A ladder of bounds on the lowest ¹Σ⁺, ³Σ⁺ and ³Π levels of BeHe₂⁶⁺ (line with spacings R and 2R, R = 1 bohr)

Two electrons move in the continuum around fixed nuclei: Be, He(1) and He(2) lie on a line in that order, with spacings R and 2R, where R = 1. In atomic units Ĥ = h₁ + h₂ + 1/r₁₂, with h = −∇²/2 − 4/r_Be − 2/r_He(1) − 2/r_He(2). Energies omit the nuclear repulsion, 8/1 + 4/2 + 8/3 ≈ 12.667. The point group is C∞v, of whose rotations about the z axis only multiples of 45° are used to sort the states. In each of the sectors ¹Σ⁺ (totally symmetric), ³Σ⁺ and ³Π (transforming like x), the levels are E₀ ≤ E₁ ≤ …, with each multiplet counted once. Enclose E₀.

Bounds are rounded outwards (lower ones and ρ down, upper ones up). Percentage gaps come from the printed numbers.

The simplest bound unites the centres. With the hydrogen-like g_A = −∇²/2 − 8/r_A, h = (1/2)g_Be + (1/4)g_He(1) + (1/4)g_He(2), so dropping the repulsion and filling each g's shells gives at least −64 for singlets (1s²) and −40 for triplets (1s 2s). The states of h below −1.38 are counted by the eigenvalues above 1 of its Birman–Schwinger kernel. Expanding that in 1950 Sturmians, with a bound on the rest, shows that eigenvalue number 34 is at most 0.984, so there are only 33: 11×σ + 7×π + 3×δ + φ. Gaussian orbitals |i⟩ approximate those, and 4×σ + 2×π more allow for correlation. Bounds on their residuals prove h ≥ Σ eᵢ|i⟩⟨i| − 1.38(1 − P), where P projects on all 41. These are the main ones used below, with their radius about the centre of charge, their mean inverse distance from each kind of centre (which shows where they sit) and their e:

orbital | √⟨r²⟩ | ⟨1/r_Be⟩ | ⟨1/r_He(1)⟩ | ⟨1/r_He(2)⟩ | e
1σ | 1.05 | 3.95 | 1.07 | 0.34 | −10.762
2σ | 0.745 | 1.23 | 2.32 | 0.48 | −6.338
3σ | 1.96 | 0.41 | 0.61 | 1.89 | −4.412
1π | 1.32 | 1.11 | 0.93 | 0.37 | −4.321
4σ | 1.9 | 1.08 | 0.65 | 0.34 | −3.735
5σ | 1.6 | 0.86 | 0.92 | 0.76 | −3.056
2π | 1.8 | 0.65 | 0.70 | 0.52 | −2.960
3π | 2.5 | 0.54 | 0.56 | 0.37 | −2.333
4π | 2.5 | 0.49 | 0.47 | 0.54 | −2.131

¹Σ⁺ has 15·16/2 (σ⊗σ) + 9·10/2 (π⊗π) + 3·4/2 (δ⊗δ) + 1·2/2 (φ⊗φ) = 172 configurations. ³Σ⁺ has 15·14/2 (σ⊗σ) + 9·8/2 (π⊗π) + 3·2/2 (δ⊗δ) = 144 configurations. ³Π has 15·9 (σ⊗π) + 9·3 (π⊗δ) + 3·1 (δ⊗φ) = 165 configurations. Without repulsion a configuration has its bare energy, the sum of its e. A state with an electron outside P is only known to lie above −10.762 − 1.38 = −12.142, a ceiling on every bound from these orbitals. Bazley's projection restores part of the repulsion: by Cauchy–Schwarz, 1/r₁₂ is at least the operator that is (Q r₁₂ Q)⁻¹ on a set Q of configurations and 0 elsewhere, so that replacement lowers every level.

Alone in Q, a configuration is lifted by 1/⟨r₁₂⟩, which is less than its true ⟨1/r₁₂⟩, while the others stay at their bare energies. The lowest few are:

sector | configuration | bare | ⟨r₁₂⟩ | bare + 1/⟨r₁₂⟩ | ⟨1/r₁₂⟩
¹Σ⁺ | (1σ)² | −10.762 − 10.762 = −21.524 | 0.5575 | −19.73 | 2.46
¹Σ⁺ | 1σ 2σ | −10.762 − 6.338 = −17.100 | 1.069 | −16.16 | 1.26
¹Σ⁺ | 1σ 3σ | −10.762 − 4.412 = −15.174 | 2.772 | −14.81 | 0.417
¹Σ⁺ | 1σ 4σ | −10.762 − 3.735 = −14.497 | 1.374 | −13.77 | 1.03
³Σ⁺ | 1σ 2σ | −10.762 − 6.338 = −17.100 | 1.169 | −16.24 | 0.980
³Σ⁺ | 1σ 3σ | −10.762 − 4.412 = −15.174 | 2.777 | −14.81 | 0.400
³Σ⁺ | 1σ 4σ | −10.762 − 3.735 = −14.497 | 1.409 | −13.79 | 0.852
³Σ⁺ | 1σ 5σ | −10.762 − 3.056 = −13.818 | 1.798 | −13.26 | 0.744
³Π | 1σ 1π | −10.762 − 4.321 = −15.083 | 1.205 | −14.25 | 0.989
³Π | 1σ 2π | −10.762 − 2.960 = −13.722 | 2.013 | −13.23 | 0.617
³Π | 1σ 3π | −10.762 − 2.333 = −13.095 | 2.344 | −12.67 | 0.534
³Π | 1σ 4π | −10.762 − 2.131 = −12.893 | 2.747 | −12.53 | 0.466

With Q made of all configurations of the lowest orbitals (32 s in all), each sector's first two levels are bounded as follows:

orbitals | size of Q in ¹Σ⁺ | E₀ ≥ | E₁ ≥ | size of Q in ³Σ⁺ | E₀ ≥ | E₁ ≥ | size of Q in ³Π | E₀ ≥ | E₁ ≥
1 | 1 | −19.731 | −17.100 | 0 | −17.100 | −15.174 | 0 | −15.083 | −13.722
2 | 3 | −19.687 | −16.113 | 1 | −16.245 | −15.174 | 0 | −15.083 | −13.722
3 | 6 | −19.686 | −16.102 | 3 | −16.238 | −14.806 | 0 | −15.083 | −13.722
5 | 7 | −19.680 | −16.100 | 3 | −16.238 | −14.806 | 3 | −14.253 | −13.722
7 | 16 | −19.637 | −16.070 | 10 | −16.214 | −14.793 | 5 | −14.246 | −13.722
12 | 25 | −19.627 | −16.059 | 16 | −16.208 | −14.792 | 14 | −14.232 | −13.201
18 | 47 | −19.616 | −16.056 | 34 | −16.205 | −14.790 | 36 | −14.212 | −13.186
33 | 101 | −19.608 | −16.045 | 79 | −16.200 | −14.789 | 101 | −14.206 | −13.177
37 | 134 | −19.521 | −16.028 | 109 | −16.182 | −14.787 | 131 | −14.179 | −13.162
41 | 172 | −19.431 | −15.964 | 144 | −16.161 | −14.785 | 165 | −14.170 | −13.160

For a normalized ψ of K symmetrized correlated Gaussians, λ = ⟨Ĥ⟩ is an upper bound and r = (Ĥ − λ)ψ is the residual. If λ < ρ ≤ E₁, then (Ĥ − E₀)(Ĥ − ρ) ≥ 0, which gives Temple's E₀ ≥ λ − ‖r‖²/(ρ − λ). Even with half its kinetic energy, h is certified to stay above −22. So with T the electrons' kinetic energy and any s > 0, Ĥ + c ≥ (T + s)/2 for c = 44 + s/2. Dividing the product by Ĥ + c discounts the residual's short wavelengths, and gives the weighted bound E₀ ≥ λ − μ(ρ + c)/(ρ − λ) for a certified μ ≥ 2⟨r|(T + s)⁻¹|r⟩. Both norms are rounded up far enough to cover the rounding of λ.

¹Σ⁺ has ρ = −15.964, s = 10 and c = 49:

K | λ | ‖r‖² | μ | Temple's bound | weighted bound | seconds
4 | −19.006 | 83.0 | 0.316 | −46.3 | −22.438 | 0.2
8 | −19.137 | 41.4 | 0.0727 | −32.2 | −19.894 | 0.5
16 | −19.166 | 24.7 | 0.0135 | −26.88 | −19.306 | 1.0
32 | −19.1712 | 10.9 | 0.00177 | −22.57 | −19.1895 | 2.1
64 | −19.17190 | 3.60 | 0.000143 | −20.30 | −19.17338 | 4.9
128 | −19.171956 | 1.45 | 9.97×10⁻⁶ | −19.624 | −19.172059 | 13
256 | −19.1719593 | 1.01 | 1.02×10⁻⁶ | −19.487 | −19.1719699 | 47

In the last row ρ − λ = 3.2079593, so the weighted bound subtracts 1.02×10⁻⁶·33.036/3.2079593 ≤ 0.0000106.

³Σ⁺ has ρ = −14.785, s = 10 and c = 49:

K | λ | ‖r‖² | μ | Temple's bound | weighted bound | seconds
4 | −15.911 | 60.5 | 0.274 | −69.7 | −24.237 | 0.1
8 | −16.042 | 40.7 | 0.103 | −48.5 | −18.846 | 0.4
16 | −16.092 | 25.6 | 0.0275 | −35.7 | −16.812 | 0.8
32 | −16.105 | 12.0 | 0.00551 | −25.20 | −16.248 | 2.1
64 | −16.1077 | 5.45 | 0.000636 | −20.23 | −16.1242 | 5.4
128 | −16.10802 | 2.29 | 5.84×10⁻⁵ | −17.84 | −16.10954 | 14
256 | −16.108043 | 0.992 | 6.79×10⁻⁶ | −16.858 | −16.108219 | 43

In the last row ρ − λ = 1.323043, so the weighted bound subtracts 6.79×10⁻⁶·34.215/1.323043 ≤ 0.000176.

³Π has ρ = −13.16, s = 10 and c = 49 (its Gaussians also reach ³Φ, which Bazley's bound puts above −12.142):

K | λ | ‖r‖² | μ | Temple's bound | weighted bound | seconds
4 | −13.986 | 51.1 | 0.190 | −75.9 | −22.231 | 0.3
8 | −14.076 | 31.9 | 0.0596 | −49.0 | −16.408 | 0.7
16 | −14.105 | 15.1 | 0.0158 | −30.1 | −14.705 | 1.3
32 | −14.113 | 9.24 | 0.00270 | −23.81 | −14.215 | 2.9
64 | −14.1141 | 4.82 | 0.000478 | −19.17 | −14.1321 | 7.5
128 | −14.11436 | 1.70 | 9.98×10⁻⁵ | −15.90 | −14.11811 | 21
256 | −14.114395 | 1.50 | 2.60×10⁻⁵ | −15.69 | −14.115372 | 78

In the last row ρ − λ = 0.954395, so the weighted bound subtracts 2.60×10⁻⁵·35.84/0.954395 ≤ 0.000977.

Here are the lower bounds together. In brackets is each one's gap to the best upper bound, relative to the ionization energy (the ion's ground energy, from a separate trial function, less this level's upper bound: −10.727 + 19.171 = 8.444 for ¹Σ⁺, −10.727 + 16.108 = 5.381 for ³Σ⁺, −10.727 + 14.114 = 3.387 for ³Π).

method | ¹Σ⁺ | ³Σ⁺ | ³Π
united centres | −64 (531%) | −40 (444%) | −40 (764%)
bare | −21.524 (28%) | −17.100 (18%) | −15.083 (29%)
Bazley, one configuration | −19.731 (6.6%) | −16.245 (2.5%) | −14.254 (4.1%)
Bazley, 41 orbitals | −19.431 (3.1%) | −16.161 (0.98%) | −14.170 (1.6%)
Temple | −19.487 (3.7%) | −16.858 (14%) | −15.69 (47%)
weighted | −19.1719699 (0.00013%) | −16.108219 (0.0033%) | −14.115372 (0.029%)
E₀ ∈ | [−19.1719699, −19.1719593] | [−16.108219, −16.108043] | [−14.115372, −14.114395]

³Σ⁺ − ¹Σ⁺ is in [3.0637403, 3.0639269], and the first row whose bound on ³Σ⁺ proves that order is "bare". ³Π − ¹Σ⁺ is in [5.0565873, 5.0575749], and the first row whose bound on ³Π proves that order is "bare". Adding at least 12.666 for the centres puts ¹Σ⁺ above −6.506, at least 7.091 above separated ground-state Be²⁺ + He²⁺ + He²⁺ (at most −(4 − 5/16)² ≤ −13.597, by a screened 1s² trial function). Adding at least 12.666 for the centres puts ³Σ⁺ above −3.443, at least 6.557 above separated ground-state Be³⁺ + He⁺ + He²⁺ (−8 − 2 = −10). The lowest triplet is ³Σ⁺, as the same methods give ³Π ≥ −14.115372, ³Δ ≥ −12.754 and at least −12.142 in every other sector. The last trial functions have these means, which are not bounds (Σ runs over the electrons, and equivalent centres are averaged):

state | kinetic energy | r₁₂ | 1/r₁₂ | Σ1/r_Be | Σ1/r_He(1) | Σ1/r_He(2)
¹Σ⁺ | 13.253 | 0.644 | 2.114 | 7.172 | 2.237 | 0.688
³Σ⁺ | 11.560 | 1.24 | 0.922 | 5.066 | 3.318 | 0.846
³Π | 9.794 | 1.37 | 0.871 | 4.852 | 1.964 | 0.722